CN¹²⁺ at a bond length of 1, lowest δ state: finding a lower bound with a short, complete proof

An electron moves around two fixed nuclei on the z axis: A, of charge 7, at z = −0.5, and B, of charge 6, at z = 0.5. Its distances are a from A and b from B. E is the lowest level with angular momentum 2 about the z axis. In atomic units, without the constant Coulomb energy between A and B,
  H = −∇²/2 + V, with V = −7/a − 6/b.
A large variational calculation gives a computed E, which guides the searches but is not used in the proofs. The task is to prove a lower bound without a basis set, and to find an upper bound.

The configurations are |a − b| ≤ 1 ≤ a + b. Let c = (a² + b² − 1)/(2ab), the cosine of the angle between the directions to A and B. The lowest state is unique and has no nodes beyond those that its symmetry forces, so it is χ times a function of a and b, where χ = (x + iy)². As ∇²χ = 0, ∇²(χf) = χΔf, where Δf = ∇²f + 2∇χ·∇f/χ. Then
  |∇a|² = 1, |∇b|² = 1, ∇a·∇b = c, Δa = 6/a, Δb = 6/b.

The local energy of φ = χ exp(−S) is
  W = Hφ/φ = V + ΔS/2 − |∇S|²/2.
For any state ψ of this form, integration by parts gives ⟨ψ|H − W|ψ⟩ = ∫|∇ψ − ψ∇φ/φ|²/2 ≥ 0, so E ≥ inf W (Barta's inequality). Here S must be finite inside the region. It may have cusps, but no kink across a surface, which would add a delta function to W. To be checked by hand, the proof must be short, so allow at most 20 terms in the numerator of W minus a constant, as one fraction in a and b. Limits are for ε → 0⁺. Proved bounds are rounded outwards, the window comes from the printed bounds, and its percentage is rounded up.

A beam search adds simple terms to S one at a time, within that limit, with constants sized from the variational calculation. At each step it keeps up to three forms of S, judged by their gap to the computed E and the length of the numerator, and in all it tries about 15. The steps below retrace the winning form, and show in hindsight that all but the last fall short of the final bound. Each new term is compared with others that are picked afterwards, from those that do clearly worse, or from the best few of those that are too long for the search.

Start with S = αa + βb, for which
  W = (3α − 7)/a + 3(β − 2)/b − α²/2 − β²/2 − αβc.
A search over simple configurations finds a few that bound inf W from above.
  At a = 1.5, b = 0.5 (on the axis, on the side of B), W is W₁ = −α²/2 − αβ − β²/2 + 2α + 6β − 50/3.
  At a = 0.5, b = 1.5 (on the axis, on the side of A), W is W₂ = −α²/2 − αβ − β²/2 + 6α + 2β − 18.
So inf W ≤ W₁/2 + W₂/2 = −α²/2 − αβ − β²/2 + 4α + 4β − 52/3 = −28/3 − (α + β − 4)²/2. Whatever the coefficients, that is at most −9.3.

Some candidates for a term γf, with all the coefficients optimized (computed):
  f | terms in the numerator | best γ | inf W
  b/(1 + a) | 21 | −1.9 | −9.03
  (a − b)² | 15 | −0.28 | −7.39
  ln(a + b) | 15 | no gain (meaning under about 1% of what is left to gain)
  ln(3 − a + b) | 15 | 5.9 | −7.43
  (a − b)⁶ | 56 | −0.28 | −7.95
  ab/(a + b) | 20 | 2.7 | −7.66
The winning form has f = (a − b)², for which Δf = 28 − 12a/b − 12b/a − 4c, so that S = αa + βb + γ(a − b)².
The optimum has α ≈ 1.97, β ≈ 1.58 and γ ≈ −0.278. To leave room to round the coefficients, aim for E ≥ −7.4.

Round the coefficients to fractions one at a time, optimizing the rest again. Repeat with larger denominators, and keep the shortest proof found. With S = 59a/30 + 19b/12 − 17(a − b)²/60,
  ∂S/∂a = 59/30 − 17(a − b)/30
  ∂S/∂b = 19/12 + 17(a − b)/30
  ΔS = 59/(5a) + 19/(2b) − 119/15 + 17a/(5b) + 17b/(5a) + 17c/15
Multiply W + 7.4 by D = 7200ab, which is positive, one part at a time:
  D(V + 7.4) = −43200a − 50400b + 53280ab
  DΔS/2 = −2040 + 34200a + 42480b + 14280a² − 28560ab + 14280b²
  D|∇S|²/2 = 4ab(59 − 17a + 17b)² + 2(59 − 17a + 17b)(95 + 34a − 34b)(−1 + a² + b²) + ab(95 + 34a − 34b)²
    = −11210 − 782a + 782b + 12366a² + 20637ab + 12366b² + 782a³ − 2346a²b + 2346ab² − 782b³ − 1156a⁴ + 4624a³b − 6936a²b² + 4624ab³ − 1156b⁴
  N = D(W + 7.4) = 9170 − 8218a − 8702b + 1914a² + 4083ab + 1914b² − 782a³ + 2346a²b − 2346ab² + 782b³ + 1156a⁴ − 4624a³b + 6936a²b² − 4624ab³ + 1156b⁴
Put a = 1 − v + w and b = v + w, with 0 ≤ v ≤ 1 and w ≥ 0. Then
  N = 3240 − 4785v − 9009w + 18105v² + 7911w² − 30736v³ + 18496v⁴
    Its terms come closest to cancelling near v = 0.66, w = 0.57, so try simple squares, including some that are small there, and choose among them by linear programming:
    = 10v²(120 + 17v)(2 − 3v)² + 120(2 − 7v + 6v²)² + 161(4 − 7w)² + 45(1 − v)(2 − 7v + 6v²)² + 4 + 15v + 7w + 22w² + 129v³ + 16v⁴ + 90v⁵
In the final forms, every term is a product of squares and of factors that are nonnegative in the allowed ranges, so W ≥ −7.4 everywhere, and E ≥ −7.4.

For an upper bound, try ψ = χP exp(−S), with S = α(a + b) and P a polynomial. With the parameters optimized (computed), a constant polynomial gives −7.262.
For one more term in it, 13 candidates are tried. The best, and a few of those that do clearly worse, would give:
  (a − b)⁴: −7.272
  a⁴: −7.264
  b: −7.276
  ab: −7.265
Keep b.
The other 12 are tried for the next term, and are listed in the same way:
  (a − b)³: −7.276
  a: −7.276
  (a − b)²: −7.290
  a²: −7.276
  (a − b)⁴: −7.286
Keep (a − b)².

Take S = 25(a + b)/13 and P = 7 + 4b + 3(a − b)². By the variational principle E ≤ ⟨WP² + |∇P|²/2⟩/⟨P²⟩, where ⟨X⟩ is the mean of X with weight |χ|² exp(−2S). Here
  W = V + ΔS/2 − |∇S|²/2 = −16/(13a) − 3/(13b) − 625(1 + c)/169
  P² = 49 + 56b + 42a² − 84ab + 58b² + 24a²b − 48ab² + 24b³ + 9a⁴ − 36a³b + 54a²b² − 36ab³ + 9b⁴
  |∇P|²/2 = 8 + 24a(c − 1) + 24b(1 − c) + 36a²(1 − c) + 72ab(c − 1) + 36b²(1 − c)
Put a = 0.5(λ + μ) and b = 0.5(λ − μ). The volume element times |χ|² is proportional to (1 − μ²)²(λ² − 1)²(λ² − μ²), with μ from −1 to 1 and λ from 1 to ∞. Every integrand is then a polynomial times exp(−kλ), and the integrals Aₙ of λⁿ exp(−kλ) obey Aₙ = A₀ + nAₙ₋₁/k.
With the exact means, ⟨P²⟩ ≈ 144.09 and ⟨WP² + |∇P|²/2⟩ ≈ −1050.3, which proves E ≤ −7.289.

Together, −7.4 ≤ E ≤ −7.289, a window of 0.111. The continuum for this symmetry starts at 0, so the state is bound, and the window is at most 1.6% of its binding energy.